Grand potential of free fermions on a two-dimensional net with coordination 2, 3 and 6 at T = 1/4

The infinite net has sites A, B, C and D in each cell (r₁,r₂). The bonds are A–B, A–B(−1,0), A–C, A–C(0,−1), A–D, A–D(−1,−1), C–D and their translates, where a bare letter means cell 0. Spinless fermions hop with the one-particle matrix h, whose elements are −1 on every bond, with site energies −1 on A, B and 1 on C, D measured from the chemical potential. With Boltzmann's constant 1, bound W = −T ln 2 − Ω, where Ω is the grand potential per site.

Bounds are rounded outwards (lower ones down, upper ones up), and the gaps between them come from the printed numbers.

Over h's eigenvalues ε, Ω = ⟨ε⟩/2 − T⟨ln 2cosh(ε/2T)⟩. So W is the mean of g(x) = (1/4) ln cosh(2√x) over the spectrum of x = h². As a sum of T ln(1 + x/ν²) over Matsubara frequencies ν, g has derivatives of alternating sign. The absolute entries of h map the site weights (3, 2, 2, 2) to (15, 8, 10, 10), at most 5 times as much, so x ≤ 25.

Summing the squares in a row of hᵏ gives the diagonal of h²ᵏ.
At A, h²: 7×1² = 7; h⁴: 7² + 2×2² + 10×1² = 67; h⁶: 13² + 2×10² + 2×9² + 2×8² + 2×4² + 8×2² + 20×1² = 743; h⁸: 67² + 2×27² + 2×20² + 4×17² + 2×15² + 2×14² + 2×7² + 2×6² + 6×5² + 6×3² + 12×2² + 12×1² = 9179.
At B, h²: 3×1² = 3; h⁴: 3² + 2×2² + 10×1² = 27; h⁶: 2×10² + 7² + 2×3² + 8×2² + 10×1² = 309; h⁸: 3×27² + 2×14² + 4×12² + 4×11² + 2×6² + 2×5² + 8×3² + 8×2² + 18×1² = 3883.
At C and D, h²: 4×1² = 4; h⁴: 4² + 12×1² = 28; h⁶: 9² + 8² + 7² + 4² + 4×2² + 16×1² = 242; h⁸: 28² + 15² + 14² + 13² + 2×12² + 2×11² + 4×10² + 7² + 2×5² + 3² + 13×2² + 24×1² = 2488.

For k = 0, 1, …, the moments mₖ = ⟨xᵏ⟩ begin 1, 9/2, 75/2, 384, 9019/2, 117039/2, 813846, 23714287/2. The means of (25 − x)xᵏ begin 41/2, 75, 1107/2, 10181/2, 54218, 1298283/2.

A Gauss, Radau or Lobatto rule replaces the spectrum by a few weighted nodes with the same moments up to order K, fixing none, one or both ends of x's range as nodes. The others are the roots of a polynomial that is orthogonal under the weight which vanishes at those ends. The rule integrates a Hermite interpolant of g, whose remainder has one sign, so rules with a node at 0 give lower bounds and the others upper bounds.
K = 1: Lobatto gives (41/50) g(0) + (9/50) g(25), so W ≥ 0.418.
   Gauss gives g(9/2), so W ≤ 0.888.
K = 2: Radau gives (23/50) g(0) + (27/50) g(25/3), so W ≥ 0.685.
   Radau gives 0.96057 g(150/41) + (69/1750) g(25) ≈ 0.75232 + 0.09174, so W ≤ 0.845.
K = 3: Lobatto gives 0.4135 g(0) + 0.57677 g(369/50) + 0.009739 g(25) ≈ 0 + 0.683 + 0.023, so W ≥ 0.706.
   Gauss, from the roots of 23x² − 287x + 429, gives 0.69312 g(1.7364) + 0.3069 g(10.74) ≈ 0.3375 + 0.4497, so W ≤ 0.788.
K = 4: Radau, from the roots of 429x² − 7857x + 28867, gives 0.3325 g(0) + 0.5318 g(5.087) + 0.13566 g(13.228) ≈ 0 + 0.5076 + 0.2232, so W ≥ 0.730.
   Radau, from the roots of 22887x² − 251371x + 301701, gives 0.6268 g(1.371) + 0.3697 g(9.612) + 0.003460 g(25) ≈ 0.260 + 0.509 + 0.008, so W ≤ 0.777.
K = 5: Lobatto, from the roots of 301701x² − 4995033x + 16385891, gives 0.3131 g(0) + 0.50266 g(4.5078) + 0.18307 g(12.048) + 0.001137 g(25) ≈ 0 + 0.4465 + 0.2860 + 0.0026, so W ≥ 0.735.
   Gauss, from the roots of 14397x³ − 324687x² + 1730065x − 1137978, gives 0.4913 g(0.7634) + 0.4363 g(7.001) + 0.07238 g(14.79) ≈ 0.133 + 0.502 + 0.127, so W ≤ 0.762.

Gaps are relative to the last row's midpoint, W ≈ 0.754, and some odd K are skipped.
K | W ≥ | W ≤ | gap/W
6 | 0.745 | 0.760 | 2.0%
7 | 0.7476 | 0.7568 | 1.2%
8 | 0.7514 | 0.7563 | 0.65%
10 | 0.7532 | 0.7551 | 0.25%
12 | 0.75386 | 0.75459 | 0.097%
14 | 0.75406 | 0.75437 | 0.041%
16 | 0.75414 | 0.75428 | 0.019%
18 | 0.754182 | 0.754236 | 0.0072%
20 | 0.754196 | 0.754220 | 0.0032%
These rules and 20 exact moments took 0.3 s. The high-temperature series begins 9/4 − 25/2 + 2048/15 − 613292/315 ≈ −1821, with growing terms. At K = 8, knowing only x ≤ 50 gives W ≤ 0.7566, and having no ceiling W ≤ 0.7568, which multiply the gap by 1.1 and 1.1.

Now reverse the hopping's sign on the bond A–D and its translates.
At A, h²: 7×1² = 7; h⁴: 7² + 2×2² + 10×1² = 67; h⁶: 4×10² + 3×9² + 2×4² + 20×1² = 695.
At B, h²: 3×1² = 3; h⁴: 3² + 2×2² + 10×1² = 27; h⁶: 2×10² + 7² + 2×3² + 2×2² + 10×1² = 285.
At C and D, h²: 4×1² = 4; h⁴: 4² + 3² + 11×1² = 36; h⁶: 10² + 2×9² + 8² + 5×2² + 16×1² = 362.
The moments become 1, 9/2, 83/2, 426, 9195/2, 102659/2, …, first differing at m₂. With the same K for both models, it takes K = 4 to prove that this raises Ω, by W ≤ 0.728 against the old bound, W ≥ 0.730.